Casimir inequalities for a spin-(3/2, ½, ½) Heisenberg strip with three sites and one square per cell

Each cell n ∈ ℤ has spins aₙ, bₙ and cₙ of lengths 3/2, ½ and ½ (ħ = 1), and

H = Σₙ [4 (aₙ·bₙ + cₙ·aₙ₊₁ + aₙ·aₙ₊₁) + 3 bₙ·cₙ].

Bound the ground-state energy per cell, e, in exact rationals by adding angular momenta.

Bounds and percentage ranges are rounded outwards (lower ends down, upper ends up). The gap and percentages come from the printed bounds.

Averaged over n, let x = ⟨aₙ·bₙ + cₙ·aₙ₊₁⟩/2, y = ⟨aₙ·aₙ₊₁⟩ and z = ⟨bₙ·cₙ⟩, so that e = 8x + 4y + 3z. A block here is two groups of spins, with one coupling inside each and one between them. The pairs in a group of total length A add up to [A(A + 1) − Σs(s + 1)]/2, and groups of lengths A ≥ B have a scalar product in [−B(A + 1), AB]. A block's lowest level, averaged over its images under the lattice's symmetries, is a linear inequality on the means, and a linear program combines these.

Single bonds give x ≥ −5/4, y ≥ −15/4 and z ≥ −3/4, so e ≥ −10 − 15 − 9/4 = −109/4 = −27.25.

Blocks of three spins:
- b₁·(a₁ + c₁) ≥ −½×(2 + 1), so x + z ≥ −3/2 (the last optimum had −2).
- a₂·(a₁ + a₃) ≥ −3/2×(3 + 1), so y ≥ −3 (was −15/4).
Then e = 5x + 3(x + z) + 4y ≥ −25/4 − 9/2 − 12 = −91/4 = −22.75. An optimal point is x = −5/4, y = −3, z = −1/4.

Blocks of four spins:
- a₂·(a₁ + c₁ + a₃) ≥ −3/2×(7/2 + 1), so x + 2y ≥ −27/4 (was −29/4).
Then e = 3x + 2(x + 2y) + 3(x + z) ≥ −15/4 − 27/2 − 9/2 = −87/4 = −21.75. An optimal point is x = −5/4, y = −11/4, z = −1/4.

Blocks of five spins:
- a₂·(a₁ + c₁ + b₂ + a₃) ≥ −3/2×(4 + 1), so x + y ≥ −15/4 (was −4).
Then e = x + 4(x + y) + 3(x + z) ≥ −5/4 − 15 − 9/2 = −83/4 = −20.75. An optimal point is x = −5/4, y = −5/2, z = −1/4. Such blocks of six gain nothing in x, y and z alone.

All two-group blocks of up to six among seven consecutive spins (ordered a₁, b₁, c₁, a₂, …), with 12 unknowns, stay at −83/4.

From above, take products of blocks in which two groups at full length are coupled to their least total spin. The projection theorem gives the moments, and a bond between blocks has their product. Periods of 1, 2 and 3 cells were searched.
- Single spins, repeated every two cells: point a₁, c₁, b₂ up and b₁, a₂, c₂ down. Then x = −3/4, y = −9/4 and z = −1/4, so e ≤ −63/4 = −15.75.
- Pairs: nothing lower was found.
- Up to five spins: nothing lower was found.

Numerically, locally translation-invariant density matrices on 9 spins certify e ≥ −19.831 (2 s for the best cluster tried), and a matrix-product state of bond dimension 32 certifies e ≤ −19.142 (1 s). The gap between the rational bounds −83/4 and −63/4 is 5.00, about 26% of |e| ≈ 19.142. By the numerical bounds, the rational lower bound's own error is 18 to 33% of that gap.

The matrix-product state has x = −0.995, y = −2.524 and z = −0.362 (uncertified). Its excess over −83/4, which includes its own error, is the sum of each inequality's slack times its multiplier:

inequality | slack | multiplier | product
x ≥ −5/4 | 0.255 | 1 | 0.255
x + y ≥ −15/4 | 0.231 | 4 | 0.924
x + z ≥ −3/2 | 0.143 | 3 | 0.429

These products, from the rounded means, add up to 1.608.

With coupling J on the z bonds, e = 8x + 4y + Jz. The inequalities above give:

J | optimal x, y, z | e ≥
0 to 4 | −5/4, −5/2, −1/4 | −20 − (1/4)J
4 to 16 | −3/4, −3, −3/4 | −18 − (3/4)J